Blume–Emery–Griffiths model on the square lattice, with J₁, J₂, J₃, J₄, K₁ and D

The infinite square lattice consists of the integer points (x, y), with metric R² = x² + y². Each site has a spin S = 0 or ±1, and H = Σ J SᵢSⱼ + Σ K Sᵢ²Sⱼ² + Σ D Sᵢ², counting each pair once, with couplings labelled by symmetry class.

class | R² | example | pairs per site
1 | 1 | (0,0) to (1,0) | 2
2 | 2 | (0,0) to (1,1) | 2
3 | 4 | (0,0) to (2,0) | 2
4 | 5 | (0,0) to (2,1) | 4

Bound the ground-state energy per site, E₀, for (J₁, J₂, J₃, J₄, K₁, D) = (4, −2, 2, −1, 1, 4), (3, 1, −1, −1, 1, 1), (3, 3, −2, −3, 2, 1) and (6, 4, 2, 2, 7, 2).

With spatial averages Q = ⟨S²⟩, C = ⟨SᵢSⱼ⟩ and X = ⟨Sᵢ²Sⱼ²⟩, the energy per site is E = 2J₁C₁ + 2J₂C₂ + 2J₃C₃ + 4J₄C₄ + 2K₁X₁ + DQ. An inequality that holds in every state of a small cluster can be averaged over all the cluster's symmetry images. That makes it a linear constraint on these moments in any configuration, periodic or not. Below, a, b, c, … are the values on a cluster's sites, in order, and brackets give the classes of their pairs. Each step adds a constraint that the last optimum violates, and minimizes E again. The steps were picked from a wider search, with the final certificate known.

For (4, −2, 2, −1, 1, 4), E = 4Q + 8C₁ − 4C₂ + 4C₃ − 4C₄ + 2X₁. Term by term, E ≥ −20 at the moments (Q, C₁, C₂, C₃, C₄, X₁) = (0, −1, 1, −1, 1, 0).
On the pair a (0,0), b (2,1) [in class 4], the integer N = b−a has ⟨N⟩ = 0 and ⟨N²⟩ = 2Q − 2C₄, so N(N−1) ≥ 0 gives L₁ = Q − C₄ ≥ 0. It was −1 at the last optimum; now linear programming gives E ≥ −16 at (0, −1, 1, −1, 0, 0).
On (0,0), (1,0) [in class 1], ab + a²b² ≥ 0 in all 3² states, so L₂ = C₁ + X₁ ≥ 0. It was −1; now E ≥ −14 at (0, −1, 1, −1, 0, 1).
On the right triangle a (0,0), b (2,0), c (1,1) [ac, bc in class 2; ab in 3], (2c−a−b)(2c−a−b−1) ≥ 0 gives L₃ = 3Q − 4C₂ + C₃ ≥ 0. It was −5; now E ≥ −12 at (1, −1, 1/2, −1, 1, 1).
On (0,0), (2,0), (1,2) [ab in 3; ac, bc in 4], (a+b−2c)(a+b−2c−1) ≥ 0 gives L₄ = 3Q + C₃ − 4C₄ ≥ 0. It was −2; now E ≥ −10 at (1, −1, 1/2, −1, 1/2, 1).
On (0,0), (1,0), (2,0) [ab, bc in 1; ac in 3], a² + 2b² + c² + 2ab + 2ac + 2bc − a²b² − b²c² ≥ 0 in all 3³ states, so L₅ = 2Q + 2C₁ + C₃ − X₁ ≥ 0. It was −2; now E ≥ −6 at (1, −1, 1, 1, 1, 1).
On a (0,−1), b (1,0), c (2,0), d (0,1) [bc in 1; ab, bd in 2; ad in 3; ac, cd in 4], N = b+c−a−d has ⟨N⟩ = 0 and ⟨N²⟩ = 4Q + 2C₁ − 4C₂ + 2C₃ − 4C₄, so N(N−1) ≥ 0 gives L₆ = 2Q + C₁ − 2C₂ + C₃ − 2C₄ ≥ 0. It was −2; now E ≥ −10/3 at (1, −1/3, 1/2, −1, −1/6, 1/3).
On the sites of L₂, −a² − b² + a²b² ≥ −1 in all 3² states, so L₇ = 1 − 2Q + X₁ ≥ 0. It was −2/3; now E ≥ −2 at (1/2, 0, 1/8, −1, −1/8, 0).
The certificate is E + 2 = 2L₂ + 2L₅ + 2L₆ + 2L₇, in which no term is negative. From above, a search of periodic cells suggests S = −1 where x − y ≡ 0 mod 3; S = +1 for 2; otherwise S = 0 (3-site cell). Per cell SᵢSⱼ sums to −2 over 6, 1 over 6, −2 over 6 and 2 over 12 pairs, and the moments are (2/3, −1/3, 1/6, −1/3, 1/6, 1/3), so E₀ = −2.
Relative to the ordering energy (a uniformly random configuration’s energy minus this one’s), 32/9 + 2 = 50/9, the gap went 324%, 252%, 216%, 180%, 144%, 72%, 24%, 0, and dropping one constraint reopens it to 36% (L₂), 72% (L₅), 72% (L₆) or 24% (L₇). The simpler choice of S = 0 everywhere has moments (0, 0, 0, 0, 0, 0), so the certificate's nonzero term is L₇ = 1, and it lies 2·1 = 2 above the lower bound.

For (3, 1, −1, −1, 1, 1), E = Q + 6C₁ + 2C₂ − 2C₃ − 4C₄ + 2X₁. With L₁ to L₇, E ≥ −11 at (1, −1, −1, 1, 1, 1).
On (0,0), (2,1), (1,2) [bc in 2; ab, ac in 4], (b+c−2a)(b+c−2a−1) ≥ 0 gives L₈ = 3Q + C₂ − 4C₄ ≥ 0. It was −2; now E ≥ −9 at (1, −1, −1, 1, 1/2, 1).
On (0,0), (2,0), (0,1) [ac in 1; ab in 3; bc in 4], (a−2b+c)(a−2b+c−1) ≥ 0 gives L₉ = 3Q + C₁ − 2C₃ − 2C₄ ≥ 0. It was −1; now E ≥ −7 at (1, −1, −1, 1, 0, 1).
On the rectangle a (0,0), b (2,0), c (0,1), d (2,1) [ac, bd in 1; ab, cd in 3; ad, bc in 4], N = a−b+c−d has ⟨N⟩ = 0 and ⟨N²⟩ = 4Q + 4C₁ − 4C₃ − 4C₄, so N(N−1) ≥ 0 gives L₁₀ = Q + C₁ − C₃ − C₄ ≥ 0. It was −1; now E ≥ −99/23 at (17/23, −11/23, −1, −1/23, 7/23, 11/23).
On the square a (0,0), b (1,0), c (0,1), d (1,1), add these lines, whose means follow the arrows:
  a² + b² + c² + d² → 4Q
  2(ab + ac + bd + cd) → 8C₁
  2(ad + bc) → 4C₂
Over 3⁴ states the least sum is 0, so L₁₁ = Q + 2C₁ + C₂ ≥ 0. It was −28/23; now E ≥ −17/7 at (1, −3/7, −1/7, −1/7, 5/7, 1).
On a (−1,−1), b (0,0), c (1,0), d (0,1) [bc, bd in 1; ab, cd in 2; ac, ad in 4], a² + c² + d² − ab − 2ac − 2ad + bc + bd + 2cd ≥ 0 in all 3⁴ states, so L₁₂ = 3Q + 2C₁ + C₂ − 4C₄ ≥ 0. It was −6/7; now E ≥ −2 at (1/2, 0, −1/2, 1/4, 1/4, 0).
The certificate is E + 2 = 2L₇ + 2L₁₀ + (3/2)L₁₁ + (1/2)L₁₂. Take S = −1 where 2x + y ≡ 0, 1 mod 4; otherwise S = +1 (4-site cell). Per cell SᵢSⱼ sums to −4 over 8, 0 over 8, 0 over 8 and 8 over 16 pairs, and the moments are (1, −1/2, 0, 0, 1/2, 1), so E₀ = −2.
Relative to the ordering energy, 14/9 + 2 = 32/9, the gap went 253%, 197%, 141%, 65%, 12%, 0, and dropping one constraint reopens it to 56% (L₇), 49% (L₁₀), 58% (L₁₁) or 12% (L₁₂). The simpler choice of S = −1 where y ≡ 0 mod 2; otherwise S = +1 (2-site cell) has moments (1, 0, −1, 1, 0, 1), so the certificate's nonzero term is L₁₂ = 2, and it lies (1/2)·2 = 1 above the lower bound.

For (3, 3, −2, −3, 2, 1), E = Q + 6C₁ + 6C₂ − 4C₃ − 12C₄ + 4X₁. With L₁ to L₁₂, E ≥ −9 at (1, 0, −1, 1/2, 1/2, 1).
On the sites of L₈, −ab − ac + bc ≥ −1 in all 3³ states, so L₁₃ = 1 + C₂ − 2C₄ ≥ 0. It was −1; now E ≥ −7 at (1/2, 1/4, −1, 3/4, 0, 0).
On (0,0), (1,1) [in class 2], a² + b² + 2ab ≥ 0 in all 3² states, so L₁₄ = Q + C₂ ≥ 0. It was −1/2; now E ≥ −13/2 at (1/2, 0, −1/2, 1/4, 1/4, 0).
On a (0,−1), b (1,0), c (2,0), d (1,1), e (2,1), f (0,2), add:
  −(b² + c² + d² + e²) → −4Q
  bc + bd + ce + de → 4C₁
  2(be + cd) → 4C₂
  −(ac + ad + bf + ef) → −4C₄
  b²c² + b²d² + c²e² + d²e² → 4X₁
Over 3⁶ states the least sum is −4, so L₁₅ = 1 − Q + C₁ + C₂ − C₄ + X₁ ≥ 0. It was −1/4; now E ≥ −6 at (1/2, 1/4, −1/2, 1/2, 1/4, 0).
On a (1,−1), b (0,0), c (1,0), d (2,0), e (0,1), f (2,1), g (0,2), k (2,2), add:
  e² + f² − 2c² → 0
  −(bc + cd) − 2ac → −4C₁
  2(ab + ad + ce + cf) → 8C₂
  −(cg + ck + ek + fg) − 2(ae + af + bf + de) → −12C₄
  2a²c² + b²c² + c²d² → 4X₁
Over 3⁸ states the least sum is −4, so L₁₆ = 1 − C₁ + 2C₂ − 3C₄ + X₁ ≥ 0. It was −1; now E ≥ −5 at (2/3, −1/6, −1/3, 1/6, 1/3, 1/2).
The certificate is E + 5 = 4L₁₀ + L₁₃ + 3L₁₅ + L₁₆. Take S = −1 where y ≡ 0 mod 2; otherwise S = +1 (2-site cell). Per cell SᵢSⱼ sums to 0 over 4, −4 over 4, 4 over 4 and 0 over 8 pairs, and the moments are (1, 0, −1, 1, 0, 1), so E₀ = −5.
Relative to the ordering energy, 22/9 + 5 = 67/9, the gap went 54%, 27%, 20%, 13%, 0, and dropping one constraint reopens it to 27% (L₁₀), 5.4% (L₁₃), 5.8% (L₁₅) or 13% (L₁₆). The simpler choice of S = 0 everywhere has moments (0, 0, 0, 0, 0, 0), so the certificate's nonzero terms are L₁₃ = 1, L₁₅ = 1 and L₁₆ = 1, and it lies 1 + 3·1 + 1 = 5 above the lower bound.

For (6, 4, 2, 2, 7, 2), E = 2Q + 12C₁ + 8C₂ + 4C₃ + 8C₄ + 14X₁. With L₁ to L₁₆, E ≥ −15 at (1/2, 0, −1/2, −1, −1, 0).
On the sites of L₁, a² + b² + 2ab ≥ 0 in all 3² states, so L₁₇ = Q + C₄ ≥ 0. It was −1/2; now E ≥ −11 at (1/2, 0, −1/2, −1, −1/2, 0).
On the sites of L₈, b² + c² + ab + ac + 2bc ≥ 0 in all 3³ states, so L₁₈ = Q + C₂ + C₄ ≥ 0. It was −1/2; now E ≥ −7 at (1/2, 0, −1/2, −1, 0, 0).
On the sites of L₃, a² + b² + 2ab + ac + bc ≥ 0 in all 3³ states, so L₁₉ = Q + C₂ + C₃ ≥ 0. It was −1; now E ≥ −28/5 at (3/5, −1/5, 0, −3/5, −3/5, 1/5).
On the sites of L₄, ab + ac + bc ≥ −1 in all 3³ states, so L₂₀ = 1 + C₃ + 2C₄ ≥ 0. It was −4/5; now E ≥ −9/2 at (7/12, −1/6, −1/4, −1/3, −1/3, 1/6).
On a (0,0), b (1,0), c (0,1), d (1,1), e (2,1), f (1,2), g (2,2), add:
  2(b² + c² + e² + f²) − 8d² → 0
  7(ab + ac + eg + fg) → 28C₁
  8(bc + be + cf + ef) → 32C₂
  8(bf + ce) → 16C₃
  10(ae + af + bg + cg) → 40C₄
  8(b²d² + c²d² + d²e² + d²f²) + 7(a²b² + a²c² + e²g² + f²g²) → 60X₁
Over 3⁷ states the least sum is −8, so L₂₁ = 2 + 7C₁ + 8C₂ + 4C₃ + 10C₄ + 15X₁ ≥ 0. It was −10/3; now E ≥ −41/20 at (5/8, −1/4, −1/8, −1/2, −1/10, 1/4).
On a (0,−1), b (1,−1), c (−1,0), d (0,0), e (1,0), f (2,0), g (0,1), k (1,1), add:
  a² + b² + c² + f² + g² + k² → 6Q
  3(ab + gk) + 2(ad + be + cd + dg + ef + ek) + de → 19C₁
  2(ac + ae + bd + bf + cg + dk + eg + fk) → 16C₂
  3(ag + bk) + ce + df → 8C₃
  3(ak + bg) + 2(af + bc + ck + fg) → 14C₄
  a²b² + c²d² + d²e² + e²f² + g²k² → 5X₁
Over 3⁸ states the least sum is −1, so L₂₂ = 1 + 6Q + 19C₁ + 16C₂ + 8C₃ + 14C₄ + 5X₁ ≥ 0. It was −123/20; now E ≥ −1 at (1/4, 0, 0, 1/8, −1/4, 0).
The certificate is E + 1 = (10/3)L₂ + (1/3)L₂₁ + (1/3)L₂₂ + 4X₁. Take S = −1 at (0,0); S = +1 at (1,1); otherwise S = 0, with periods (2,0), (0,2) (4-site 2×2 cell). Per cell SᵢSⱼ sums to 0 over 8, −4 over 8, 4 over 8 and 0 over 16 pairs, and the moments are (1/2, 0, −1/2, 1/2, 0, 0), so E₀ = −1.
Relative to the ordering energy, 68/9 + 1 = 77/9, the gap went 164%, 117%, 70%, 54%, 41%, 12%, 0, and dropping one constraint reopens it to 19% (L₂), 5.8% (L₂₁) or 12% (L₂₂). The simpler choice of S = 0 everywhere has moments (0, 0, 0, 0, 0, 0), so the certificate's nonzero terms are L₂₁ = 2 and L₂₂ = 1, and it lies (1/3)·2 + (1/3)·1 = 1 above the lower bound.

The searches whose results were kept took 0.7 s.